Barta's bound for the XXZ model on a triangulated polyhedron with 12 vertices

For 12 spins 1/2, H = Σ (−SᵢˣSⱼˣ − SᵢʸSⱼʸ + SᵢᶻSⱼᶻ) over 30 bonds: the path 1–2–…–12, 1–4, 1–5, 1–11, 2–4, 2–11, 2–12, 3–6, 3–12, 4–6, 5–8, 5–9, 5–11, 6–8, 6–12, 7–10, 7–12, 8–10, 9–11, 10–12. Bound the lowest energy E with total Sᶻ = 0, and the step from E to the lowest energy with Sᶻ = 1.

Bounds are rounded outwards (lower ones down, upper ones up) unless marked “about”. Errors and the step's range come from the printed bounds.

Every exchange element is −1/2, though the graph has odd loops, so E ≥ min Hψ/ψ for any ψ > 0 on the 924 configurations with 6 spins down. If a counts antiparallel bonds, ψ = 1 has Hψ/ψ = 7.5 − a. As a is at most 20 and averages 30×2×6×6/(12×11) = 180/11, −12.5 ≤ E ≤ −8.863.

Take ψ = tᵃ with t = 1.17. Exchanging an antiparallel bond's spins adds −½t^(the change in a) to the diagonal energy. The worst configuration at each a:
a | configurations | down spins of the worst | Hψ/ψ
20 | 44 | {2,3,5,7,8,11} | −2.5 − ½(2 + 8t⁻¹ + 10t⁻²) ≥ −10.572
19 | 112 | {1,3,5,7,8,11} | −2 − ½(3t + 5 + 5t⁻¹ + 3t⁻² + 2t⁻³ + t⁻⁴) ≥ −10.379
18 | 156 | {1,2,3,7,8,9} | −1.5 − ½(4t + 10 + 4t⁻¹) ≥ −10.550
17 | 160 | {1,2,4,7,8,9} | −1 − ½(t³ + 2t² + 5t + 4 + 4t⁻¹ + t⁻²) ≥ −10.170
16 | 168 | {1,2,4,7,8,10} | −0.5 − ½(4t² + 12t) ≥ −10.258
15 | 112 | {1,3,5,6,7,8} | −½(3t⁴ + 2t³ + 3t² + 3t + 1 + t⁻¹ + 2t⁻³) ≥ −9.773
14 | 56 | {1,3,4,6,7,8} | 0.5 − ½(2t⁴ + 2t³ + 5t² + 2t + 2t⁻¹ + t⁻²) ≥ −8.788
13 | 64 | {1,3…7} | 1 − ½(5t⁴ + 2t³ + t² + 3t + 1 + t⁻¹) ≥ −8.654
12 | 40 | {1,4…8} | 1.5 − ½(2t⁶ + 6t⁴ + 4t³) ≥ −9.891
10 | 12 | {1,2,4,5,9,11} | 2.5 − ½(2t⁶ + 4t⁵ + 4t³) ≥ −7.654
So E ≥ −10.572. Raising t worsens the row a = 18, and lowering it a = 20. Numerically, those values of a hold 24% and 14% of the true state's weight.

For comparison, H is half the sum of the stars of 4, 5 and 6 bonds around every site, with the minima −(4 + 2)/4, −(5 + 2)/4 and −(6 + 2)/4, so E ≥ ½(−4×1.5 − 4×1.75 − 4×2) = −10.5.

The eigenvector certifies −9.76945 ≤ E ≤ −9.76944. Barta's and Rayleigh's bounds, each optimized, with parameters counted after symmetry and errors relative to that upper end:
  tᵃ (1 parameter): −10.551 (8.0%) and −9.725 (0.45%)
  a factor per bond (6 parameters): −10.295 (5.4%) and −9.747 (0.23%)
  + pairs at distance 2 (12 parameters): −10.052 (2.9%) and −9.7666 (0.029%)
  + all pairs (12 parameters): −10.052 (2.9%) and −9.7666 (0.029%)
Rayleigh's best t is about 1.228, and at its unrounded value Barta's bound is about −12.5.

With 5 spins down, such functions give [−9.521, −9.3]. So by them alone the step lies between −9.521 + 9.7666 = 0.2456 and −9.3 + 10.052 = 0.752. That sector's eigenvector certifies [−9.30286, −9.30285], and the two eigenvectors narrow the difference to [0.46658, 0.4666].